The mixture A₅B₃C₂ in a one-dimensional trap, with contact forces

Five bosons A of mass 6, three bosons B of mass 1 and two bosons C of mass 3 move in ℝ, each with p²/2m + ½mx² (ħ = ω = 1). A pair at distance r has V = 0 for AA, V = −0.2δ(r) for AB, V = 0.4δ(r) for AC, V = −0.2δ(r) for BB, V = −0.3δ(r) for BC and V = 0.1δ(r) for CC. E is the ground-state energy.

Bounds, including those on the pairs' levels, are rounded outwards (lower ones down, upper ones up). The gap and percentages come from the printed numbers.

The total mass is 30 + 3 + 6 = 39. Post's identity makes H − 1/2 a sum of pair terms ½wp² + ½kr² + V, with k = mm′/39 and w = (m + m′)²/(39mm′). For gδ(r) the lowest level is η√(wk), where 2Γ(¾ − η/2)/Γ(¼ − η/2) = −γ and γ = g/(w³k)^¼.
pair | number | k | w | √(wk) | γ | η | level ≥
AA | 10 | 12/13 | 4/39 | 0.3077 | 0 | 0.5000 | 0.1538
AB | 15 | 2/13 | 49/234 | 0.1795 | −1.0316 | −0.3800 | −0.0683
AC | 10 | 6/13 | 3/26 | 0.23077 | 2.4513 | 1.13826 | 0.2626
BB | 3 | 1/39 | 4/39 | 0.05128 | −2.7577 | −3.7705 | −0.1934
BC | 6 | 1/13 | 16/117 | 0.102564 | −2.5331243 | −3.170802 | −0.3253
CC | 1 | 3/13 | 4/39 | 0.1538 | 0.7961 | 0.8349 | 0.1284
So E ≥ 0.5 + 10 × 0.1538 − 15 × 0.0683 + 10 × 0.2626 − 3 × 0.1934 − 6 × 0.3253 + 0.1284 = 1.2359.

The internal kinetic energy of A₅, B₃ and C₂ can be reshared, since any normalized mix of pᵢ − P/N, pⱼ − P′/N′ and two species' relative momentum is conjugate to r, with P and P′ their total momenta. A share s from N bosons of total mass M gives like pairs w = 4s/M, and n unlike pairs √w = Σ√(s(N − 1)²/Mn) + √((M + M′)²/39MM′n). A gives 0.438 (was 10/13) to AA, 0.354 (was 1/13) to AB and 0.208 (was 2/13) to AC; B gives 0.505 (was 10/13) to AB, 0.17 (was 1/13) to BB and 0.325 (was 2/13) to BC; C gives 0.449 (was 10/13) to AC, 0.494 (was 1/13) to BC and 0.057 (was 2/13) to CC (0.10 s to optimize).
pair | w, rounded down | √(wk) | γ | η | level ≥
AA | 0.438 × 2/15 ≥ 0.058400 | 0.23218 | 0 | 0.50000 | 0.1160
AB | [√(0.354 × 8/225) + √(0.505 × 4/45) + √(121/5850)]² ≥ 0.21891 | 0.1835 | −0.99784 | −0.3399 | −0.0624
AC | [√(0.208 × 4/75) + √(0.449 × 1/60) + √(6/325)]² ≥ 0.10739 | 0.2226 | 2.587 | 1.1521 | 0.2564
BB | 0.17 × 4/3 ≥ 0.22666 | 0.07624 | −1.521476 | −1.0671 | −0.0814
BC | [√(0.325 × 2/9) + √(0.494 × 1/36) + √(1/52)]² ≥ 0.27516 | 0.1455 | −1.4994 | −1.0318 | −0.1502
CC | 0.057 × 2/3 ≥ 0.038000 | 0.09364 | 1.6764 | 1.0350 | 0.0969
Now E ≥ 0.5 + 10 × 0.1160 − 15 × 0.0624 + 10 × 0.2564 − 3 × 0.0814 − 6 × 0.1502 + 0.0969 = 2.2395.

From above take exp(−½Σar²), with a = 0.99 for AA, 0.3 for AB, 0.13 for AC, 0.093 for BB, 0.18 for BC and 0.26 for CC. A pair has ⟨r²⟩ = (1/2)R and ⟨δ⟩ = 1/√(πR), where R is its resistance in a network of conductances a. Modes within A have stiffness 5 × 0.99 + 3 × 0.3 + 2 × 0.13 = 6.11, within B have stiffness 5 × 0.3 + 3 × 0.093 + 2 × 0.18 = 2.139 and within C have stiffness 5 × 0.13 + 3 × 0.18 + 2 × 0.26 = 1.71. Energies are rounded up.
pair | R | (1/4)a(1/m + 1/m′) | (1/4)kR | ⟨V⟩ | all such pairs
AA | 2/6.11 ≈ 0.3273 | 0.0825 | 0.0756 | 0 | 1.5810
AB | (4/5)/6.11 + (2/3)/2.139 + 1/5.090 ≈ 0.6391 | 0.0875 | 0.0246 | −0.1411 | −0.4350
AC | (4/5)/6.11 + (1/2)/1.71 + 1/2.17097 ≈ 0.8840 | 0.0163 | 0.1020 | 0.2401 | 3.5840
BB | 2/2.139 ≈ 0.9350 | 0.0465 | 0.0060 | −0.1166 | −0.1923
BC | (2/3)/2.139 + (1/2)/1.71 + 1/2.089 ≈ 1.083 | 0.0600 | 0.0209 | −0.1626 | −0.4902
CC | 2/1.71 ≈ 1.170 | 0.0434 | 0.0675 | 0.0522 | 0.1631
With the centre of mass, E ≤ 4.7106.

So 2.2395 ≤ E ≤ 4.7106. The gap 2.4711 is 42% of the trial state's Σ|⟨V⟩| = 5.90, and resharing closed 29% of Post's. Gaussians of the unrounded widths overshoot the reshared levels by totals of 0.0420 for AA, 0.4731 for AB, 1.1607 for AC, 0.0942 for BB, 0.4322 for BC and 0.0309 for CC, leaving 0.2380 for the trial state's extra kinetic energy and rounding. Attraction wins, as E is below the free 5.

Changing only AB gives:
V for AB | A's share to AB | Post | reshared | upper
0.2δ(r) | 0.09 | 4.685 | 5.923 | 8.124
−0.1δ(r) | 0.182 | 2.642 | 3.720 | 5.706
−0.4δ(r) | 0.67 | −3.325 | −1.501 | 2.336